Intensity-dependent Rabi model with a Stark term: which of two sectors lies lower

A doublet (σz = ±1, σ₊ = σ₋† = |↑⟩⟨↓|) couples to an untruncated oscillator a. In units of a's quantum,
H = a†a + 0.25σz + 0.25σz a†a + 0.3(a√(a†a) + √(a†a)a†)(σ₊ + σ₋).
E₁ is the lowest energy among the states that H connects to |0,↓⟩ (no quanta), and E₂ the same for |0,↑⟩. Enclose E₂ − E₁.

Bounds, which may include a small safety margin, are rounded outwards (lower ones down, upper ones up), and pivots are rounded down. Gaps come from the printed numbers.

First sector. a√(a†a)σ₊ annihilates |0,↓⟩, and √(a†a)a†σ₊ and √(a†a)a†σ₋ alternately generate |0,↓⟩, |1,↑⟩, |2,↓⟩, |3,↑⟩, |4,↓⟩, …. In this chain d(n) = ⟨n|H|n⟩ and β(n) = ⟨n−1|H|n⟩², counting sites from 0.
|2j,↓⟩: d(2j) = 2j − 0.25 − 0.25(2j) = 1.5j − 0.25, β(2j) = 0.09(2j)².
|2j+1,↑⟩: d(2j+1) = (2j+1) + 0.25 + 0.25(2j+1) = 2.5j + 1.5, β(2j+1) = 0.09(2j+1)².
Thus d = −0.25, 1.5, 1.25, 4, 2.75, 6.5, 4.25, 9, … and β = 0, 0.09, 0.36, 0.81, 1.44, 2.25, 3.24, 4.41, ….

Second sector. a√(a†a)σ₋ annihilates |0,↑⟩, and √(a†a)a†σ₋ and √(a†a)a†σ₊ alternately generate |0,↑⟩, |1,↓⟩, |2,↑⟩, |3,↓⟩, |4,↑⟩, ….
|2j,↑⟩: d(2j) = 2j + 0.25 + 0.25(2j) = 2.5j + 0.25, β(2j) = 0.09(2j)².
|2j+1,↓⟩: d(2j+1) = (2j+1) − 0.25 − 0.25(2j+1) = 1.5j + 0.5, β(2j+1) = 0.09(2j+1)².
Thus d = 0.25, 0.5, 2.75, 2, 5.25, 3.5, 7.75, 5, … and β = 0, 0.09, 0.36, 0.81, 1.44, 2.25, 3.24, 4.41, ….

In the first sector, ψ = (50, −10, 4, −1) has Σψ² = 2617 and Σdψ² = −625 + 150 + 20 + 4 = −451, and the links subtract 2(500√0.09 + 40√0.36 + 4√0.81) ≥ 355.2, so ⟨H⟩ ≤ (−451 − 355.2)/2617 ≤ −0.308. For any weight q > 0, a link can lower the energy by at most qψ(n)² + (β/q)ψ(n−1)², by a completed square. So H ≥ diag R, with R(n) = d(n) − q(n) − β(n+1)/q(n+1) and q(0) = 0. In the second sector, q(2j) = 2j and q(2j+1) = 0.5(2j+1) give
R(2j) = 2.5j + 0.25 − 2j − 0.18(2j+1) = 0.14j + 0.07,
R(2j+1) = 1.5j + 0.5 − 0.5(2j+1) − 0.09(2j+2) = 0.32j − 0.18.
Beyond site 3, R(n) ≥ R(4) = 0.35 ≥ x = −0.009, so there the pivots of H − x, eliminated inwards by p(n) = d(n) − x − β(n+1)/p(n+1), are at least q(n). From q(4) = 4, rounding down:
p(3): 2.009 − 1.44/4 → 1.649
p(2): 2.759 − 0.81/1.649 → 2.267
p(1): 0.509 − 0.36/2.267 → 0.35
p(0): 0.259 − 0.09/0.35 → 0.001
All are positive, so E₂ ≥ −0.009 > −0.308 ≥ E₁.

Conversely, for E₂, ψ = (20, −17, 4, −2) has Σψ² = 709 and Σdψ² = 100 + 144.5 + 44 + 8 = 296.5, and the links subtract 2(340√0.09 + 68√0.36 + 8√0.81) ≥ 300, so ⟨H⟩ ≤ (296.5 − 300)/709 ≤ −0.004. For E₁, q(2j) = 0.625(2j) and q(2j+1) = 2j+1 give
R(2j) = 1.5j − 0.25 − 0.625(2j) − 0.09(2j+1) = 0.07j − 0.34,
R(2j+1) = 2.5j + 1.5 − (2j+1) − 0.144(2j+2) = 0.212j + 0.212.
Beyond site 3, R(n) ≥ R(4) = −0.2 ≥ x = −0.31, and from q(4) = 2.5:
p(3): 4.31 − 1.44/2.5 → 3.734
p(2): 1.56 − 0.81/3.734 → 1.343
p(1): 1.81 − 0.36/1.343 → 1.541
p(0): 0.06 − 0.09/1.541 → 0.001
Hence 0.299 ≤ E₂ − E₁ ≤ −0.004 + 0.31 = 0.306.

With more digits, and the two gaps' sum relative to the splitting of about 0.301:
last site kept | E₁ | E₂ | both gaps/splitting | decided | time
1 | [−0.3092, −0.2999] | [−0.018, 0.051] | 0.26 | yes | 5 ms
2 | [−0.3089, −0.3071] | [−0.010, 0.004] | 0.052 | yes | 7 ms
3 | [−0.30844, −0.30823] | [−0.0079, −0.0054] | 0.0090 | yes | 9 ms
4 | [−0.308429, −0.308396] | [−0.00762, −0.00717] | 0.0016 | yes | 6 ms
6 | [−0.30842269, −0.30842210] | [−0.007529, −0.007517] | 4.2e-5 | yes | 6 ms
So 0.300893 ≤ E₂ − E₁ ≤ 0.300906 from the last row, against 0.5 without the coupling. The last row's upper states have ⟨a†a⟩ ≈ 0.0523 and ⟨σz⟩ ≈ −0.927, against ⟨a†a⟩ ≈ 0.492 and ⟨σz⟩ ≈ 0.167 (uncertified).

With the couplings scaled by λ:
λ | E₂ − E₁
0.25 | [0.481, 0.482]
0.5 | [0.435, 0.436]
0.75 | [0.373, 0.374]
1 | [0.300, 0.301]
1.25 | [0.216, 0.217]
1.5 | [0.108, 0.109]